The vorticity at which a superconducting ring nucleates in a non-uniform field

The linearized Ginzburg–Landau operator H = (−i∇ − A)² + 4r² acts on the continuum ring 1/2 < r < 1, with ψ = 0 at r = 1/2 and ∂ψ/∂r = −½ψ at r = 1. The field is B = 8 + 12r², in the hole too, plus a line of 0.25 flux quanta at the centre, so A_φ = 0.25/r + 4r + 3r³. Which angular factor e^(imφ) has the lowest level E, and what is E?

Bounds are rounded outwards (lower ones down, upper ones up). Gaps come from the printed numbers.

The enclosed flux is Φ = 0.25 + 4r² + 3r⁴ quanta, and sector m has the potential (m − Φ)²/r² + 4r². Since 1.4375 ≤ Φ ≤ 7.25, any m < 1 or m > 8 has a higher potential everywhere than the nearer of those two, and can't be lowest. Put r = 1/2 + ½x and call the radial function f(x). For f > 0 obeying the boundary conditions, a sector's lowest level lies within the range of Hf/f (Barta). When its numerator and denominator are expanded in x^j(1 − x)^(n − j), with n the larger degree, Hf/f is a weighted mean of the ratios of their coefficients. Numerical solutions suggest separating the sectors at 15.74.

m = 5: Hf = [−(256 + 512x + 256x²)f″ − (256 + 256x)f′ + (3313 − 4760x − 1556x² + 1880x³ + 1934x⁴ + 1080x⁵ + 348x⁶ + 72x⁷ + 9x⁸)f]/(64 + 128x + 64x²), with f′(1) = −(1/4)f(1).
  f = x(94 − 47x + 173x² − 441x³ + 599x⁴ − 745x⁵ + 781x⁶ − 531x⁷ + 202x⁸ − 33x⁹), f′ = 94 − 94x + 519x² − 1764x³ + 2995x⁴ − 4470x⁵ + 5467x⁶ − 4248x⁷ + 1818x⁸ − 330x⁹,
  Hf/f = (93822 + 135409x + 346221x² − 1407205x³ + 4264503x⁴ − 8013207x⁵ + 7481255x⁶ − 2318777x⁷ − 1262750x⁸ + 1133122x⁹ − 271401x¹⁰ + 27533x¹¹ − 21313x¹² + 19077x¹³ + 3453x¹⁴ − 1719x¹⁵ − 558x¹⁶ − 297x¹⁷)/(6016 + 9024x + 11072x² − 9088x³ − 7040x⁴ + 768x⁵ − 7040x⁶ + 18304x⁷ − 5056x⁸ − 10240x⁹ + 8704x¹⁰ − 2112x¹¹).
The ratios are 93822/6016 ≈ 15.60, 1730383/111296 ≈ 15.55, 15272557/973632 ≈ 15.69, 83834150/5330752 ≈ 15.73, 320042238/20399808 ≈ 15.69, 903915148/57770688 ≈ 15.65, 1956930634/125129152 ≈ 15.64, 3310846210/211393600 ≈ 15.66, 4418736085/281630848 ≈ 15.69, 4667330548/297270912 ≈ 15.70, 3897456480/248437696 ≈ 15.69, 2559360496/163410048 ≈ 15.66, 1307270520/83566400 ≈ 15.64, 509211872/32544256 ≈ 15.65, 146134176/9328704 ≈ 15.67, 29082016/1857024 ≈ 15.66, 3581776/229632 ≈ 15.60, 207168/13312 ≈ 15.56, all below 15.74.

m = 1: Hf = [−(256 + 512x + 256x²)f″ − (256 + 256x)f′ + (113 + 872x + 2796x² + 3416x³ + 2318x⁴ + 1080x⁵ + 348x⁶ + 72x⁷ + 9x⁸)f]/(64 + 128x + 64x²).
  f = x(10 − 5x − 3x² + 2x³), f′ = 10 − 10x − 9x² + 8x³,
  Hf/f = (10858 + 18651x + 15837x² + 9598x³ − 544x⁴ − 5446x⁵ − 2042x⁶ + 376x⁷ + 846x⁸ + 435x⁹ + 117x¹⁰ + 18x¹¹)/(640 + 960x − 192x² − 576x³ + 64x⁴ + 128x⁵).
The ratios are 10858/640 ≈ 16.97, 138089/8000 ≈ 17.26, 799537/44608 ≈ 17.92, 2782996/146496 ≈ 19.00, 6467632/314944 ≈ 20.54, 10522904/465600 ≈ 22.60, 12203256/483264 ≈ 25.25, 10056608/352448 ≈ 28.53, 5751456/177216 ≈ 32.45, 2167056/58624 ≈ 36.97, 483600/11520 ≈ 41.98, 48704/1024 ≈ 47.56, all above 15.74.

m = 2: Hf = [−(256 + 512x + 256x²)f″ − (256 + 256x)f′ + (145 − 536x + 1708x² + 3032x³ + 2222x⁴ + 1080x⁵ + 348x⁶ + 72x⁷ + 9x⁸)f]/(64 + 128x + 64x²).
  f = x(12 − 6x − 7x² + 5x³), f′ = 12 − 12x − 21x² + 20x³,
  Hf/f = (18636 + 10362x + 2985x² + 10133x³ − 6164x⁴ − 13056x⁵ − 2698x⁶ + 2326x⁷ + 2640x⁸ + 1182x⁹ + 297x¹⁰ + 45x¹¹)/(768 + 1152x − 448x² − 960x³ + 192x⁴ + 320x⁵).
The ratios are 18636/768 ≈ 24.27, 215358/9600 ≈ 22.43, 1131585/53312 ≈ 21.23, 3578228/173568 ≈ 20.62, 7575680/368064 ≈ 20.58, 11264112/533888 ≈ 21.10, 11954136/540864 ≈ 22.10, 8988576/383232 ≈ 23.45, 4644672/186688 ≈ 24.88, 1553248/59904 ≈ 25.93, 301456/11520 ≈ 26.17, 26688/1024 ≈ 26.06, all above 15.74.

m = 3: Hf = [−(256 + 512x + 256x²)f″ − (256 + 256x)f′ + (689 − 1944x + 620x² + 2648x³ + 2126x⁴ + 1080x⁵ + 348x⁶ + 72x⁷ + 9x⁸)f]/(64 + 128x + 64x²).
  f = x(12 − 6x − 7x² + 5x³), f′ = 12 − 12x − 21x² + 20x³,
  Hf/f = (25164 − 9798x − 5431x² + 24629x³ − 4436x⁴ − 15232x⁵ − 3946x⁶ + 1846x⁷ + 2640x⁸ + 1182x⁹ + 297x¹⁰ + 45x¹¹)/(768 + 1152x − 448x² − 960x³ + 192x⁴ + 320x⁵).
The ratios are 25164/768 ≈ 32.77, 267006/9600 ≈ 27.81, 1280609/53312 ≈ 24.02, 3686900/173568 ≈ 21.24, 7125440/368064 ≈ 19.36, 9755312/533888 ≈ 18.27, 9663096/540864 ≈ 17.87, 6884640/383232 ≈ 17.96, 3409984/186688 ≈ 18.27, 1096288/59904 ≈ 18.30, 202768/11520 ≈ 17.60, 16960/1024 ≈ 16.56, all above 15.74.

m = 4: Hf = [−(256 + 512x + 256x²)f″ − (256 + 256x)f′ + (1745 − 3352x − 468x² + 2264x³ + 2030x⁴ + 1080x⁵ + 348x⁶ + 72x⁷ + 9x⁸)f]/(64 + 128x + 64x²).
  f = x(164 − 82x + 133x² − 443x³ + 592x⁴ − 610x⁵ + 600x⁶ − 421x⁷ + 167x⁸ − 28x⁹), f′ = 164 − 164x + 399x² − 1772x³ + 2960x⁴ − 3660x⁵ + 4200x⁶ − 3368x⁷ + 1503x⁸ − 280x⁹,
  Hf/f = (165860 + 241326x + 268149x² − 1129691x³ + 2669564x⁴ − 4850122x⁵ + 4378790x⁶ − 890727x⁷ − 1295049x⁸ + 919318x⁹ − 202927x¹⁰ + 10919x¹¹ − 8854x¹² + 14722x¹³ + 2964x¹⁴ − 1509x¹⁵ − 513x¹⁶ − 252x¹⁷)/(10496 + 15744x + 8512x² − 16576x³ − 10304x⁴ + 8384x⁵ − 1792x⁶ + 10816x⁷ − 4800x⁸ − 7360x⁹ + 7104x¹⁰ − 1792x¹¹).
The ratios are 165860/10496 ≈ 15.80, 3060946/194176 ≈ 15.76, 26686325/1687872 ≈ 15.81, 144636464/9137664 ≈ 15.83, 544898895/34448512 ≈ 15.82, 1514615124/95842304 ≈ 15.80, 3216014507/203548608 ≈ 15.80, 5323277859/336770624 ≈ 15.81, 6945612954/439168448 ≈ 15.82, 7177598952/453809344 ≈ 15.82, 5873172536/371563904 ≈ 15.81, 3785800264/239748544 ≈ 15.79, 1901134560/120493504 ≈ 15.78, 729246592/46225344 ≈ 15.78, 206596144/13090432 ≈ 15.78, 40767152/2583296 ≈ 15.78, 5013792/317952 ≈ 15.77, 291968/18432 ≈ 15.84, all above 15.74.

m = 6: Hf = [−(256 + 512x + 256x²)f″ − (256 + 256x)f′ + (5393 − 6168x − 2644x² + 1496x³ + 1838x⁴ + 1080x⁵ + 348x⁶ + 72x⁷ + 9x⁸)f]/(64 + 128x + 64x²).
  f = x(22 − 11x + 66x² − 126x³ + 98x⁴ − 43x⁵ + 10x⁶), f′ = 22 − 22x + 198x² − 504x³ + 490x⁴ − 258x⁵ + 70x⁶,
  Hf/f = (28534 − 50123x + 614962x² − 1307234x³ + 1146966x⁴ − 237613x⁵ − 136810x⁶ + 36068x⁷ − 24350x⁸ + 2571x⁹ − 2434x¹⁰ + 1758x¹¹ + 1266x¹² + 333x¹³ + 90x¹⁴)/(1408 + 2112x + 4224x² − 320x³ − 5632x⁴ + 1728x⁵ + 1408x⁶ − 1472x⁷ + 640x⁸).
The ratios are 28534/1408 ≈ 20.27, 349353/21824 ≈ 16.01, 2559957/159808 ≈ 16.02, 12549092/727616 ≈ 17.25, 41582240/2283072 ≈ 18.21, 95912940/5185984 ≈ 18.49, 159230024/8747968 ≈ 18.20, 195603744/11092416 ≈ 17.63, 181260128/10599744 ≈ 17.10, 127773296/7584768 ≈ 16.85, 67998032/3996416 ≈ 17.01, 26457408/1502464 ≈ 17.61, 7015168/380928 ≈ 18.42, 1102144/58368 ≈ 18.88, 73984/4096 ≈ 18.06, all above 15.74.

m = 7: Hf = [−(256 + 512x + 256x²)f″ − (256 + 256x)f′ + (7985 − 7576x − 3732x² + 1112x³ + 1742x⁴ + 1080x⁵ + 348x⁶ + 72x⁷ + 9x⁸)f]/(64 + 128x + 64x²).
  f = x(4 − 2x + 12x² − 13x³ + 3x⁴), f′ = 4 − 4x + 36x² − 52x³ + 15x⁴,
  Hf/f = (15556 − 50370x + 146220x² − 164117x³ + 63203x⁴ + 39968x⁵ − 5516x⁶ − 6758x⁷ − 4746x⁸ − 438x⁹ + 216x¹⁰ + 99x¹¹ + 27x¹²)/(256 + 384x + 768x² + 576x³ − 704x⁴ − 448x⁵ + 192x⁶).
The ratios are 15556/256 ≈ 60.77, 136302/3456 ≈ 39.44, 618846/21888 ≈ 28.27, 1950053/85696 ≈ 22.76, 4555220/229120 ≈ 19.88, 7882032/436288 ≈ 18.07, 10067120/600960 ≈ 16.75, 9556952/598592 ≈ 15.97, 6807392/425216 ≈ 16.01, 3612768/208960 ≈ 17.29, 1357152/67072 ≈ 20.23, 316496/12544 ≈ 25.23, 33344/1024 ≈ 32.56, all above 15.74.

m = 8: Hf = [−(256 + 512x + 256x²)f″ − (256 + 256x)f′ + (11089 − 8984x − 4820x² + 728x³ + 1646x⁴ + 1080x⁵ + 348x⁶ + 72x⁷ + 9x⁸)f]/(64 + 128x + 64x²).
  f = x(6 − 3x + 5x² − 4x³), f′ = 6 − 6x + 15x² − 16x³,
  Hf/f = (61926 − 91011x + 70629x² − 54064x³ + 19528x⁴ + 24462x⁵ + 4166x⁶ − 1796x⁷ − 2742x⁸ − 1059x⁹ − 243x¹⁰ − 36x¹¹)/(384 + 576x + 320x² + 192x³ − 192x⁴ − 256x⁵).
The ratios are 61926/384 ≈ 161.27, 590175/4800 ≈ 122.95, 2566449/27200 ≈ 94.35, 6703892/92352 ≈ 72.59, 11643920/208704 ≈ 55.79, 14077704/329024 ≈ 42.79, 12107736/368064 ≈ 32.90, 7507488/290880 ≈ 25.81, 3406176/158272 ≈ 21.52, 1137904/56064 ≈ 20.30, 260752/11520 ≈ 22.63, 29760/1024 ≈ 29.06, all above 15.74.

So the ground state has m = 5. Polynomials fitted to flatten Hf/f about the numerical energies, checked exactly, for it and for m = 4, which lies about 0.150 higher:
degree | E ≥ | E ≤ | m = 4 level ≥ | ≤ | E's gap/splitting | seconds
3 | 12 | 61 | 11 | 37 | 330 | 0.01
4 | 4 | 36 | 9 | 32 | 210 | 0.01
6 | 14.8 | 16.7 | 15.3 | 16.4 | 13 | 0.02
8 | 15.51 | 15.79 | 15.73 | 15.87 | 1.9 | 0.03
11 | 15.6436 | 15.6482 | 15.7949 | 15.7968 | 0.031 | 0.04
15 | 15.645869 | 15.645886 | 15.7958318 | 15.7958372 | 1.1e-4 | 0.06
20 | 15.6458777015 | 15.6458777109 | 15.7958344661 | 15.7958344687 | 6.3e-8 | 0.1

The candidate sectors' lowest levels are about 32.132 (m = 1), 23.851 (m = 2), 18.467 (m = 3), 15.796 (m = 4), 15.646 (m = 5), 17.847 (m = 6), 22.268 (m = 7) and 28.821 (m = 8).

The lowest sector as B is scaled, with the flux line fixed:
factor | m | lower | upper
0.3 | 2 | 13.0350 | 13.0351
0.55 | 3 | 13.5782 | 13.5783
0.85 | 4 | 14.6154 | 14.6155
1 | 5 | 15.6458 | 15.6459
1.1 | 5 | 16.0192 | 16.0194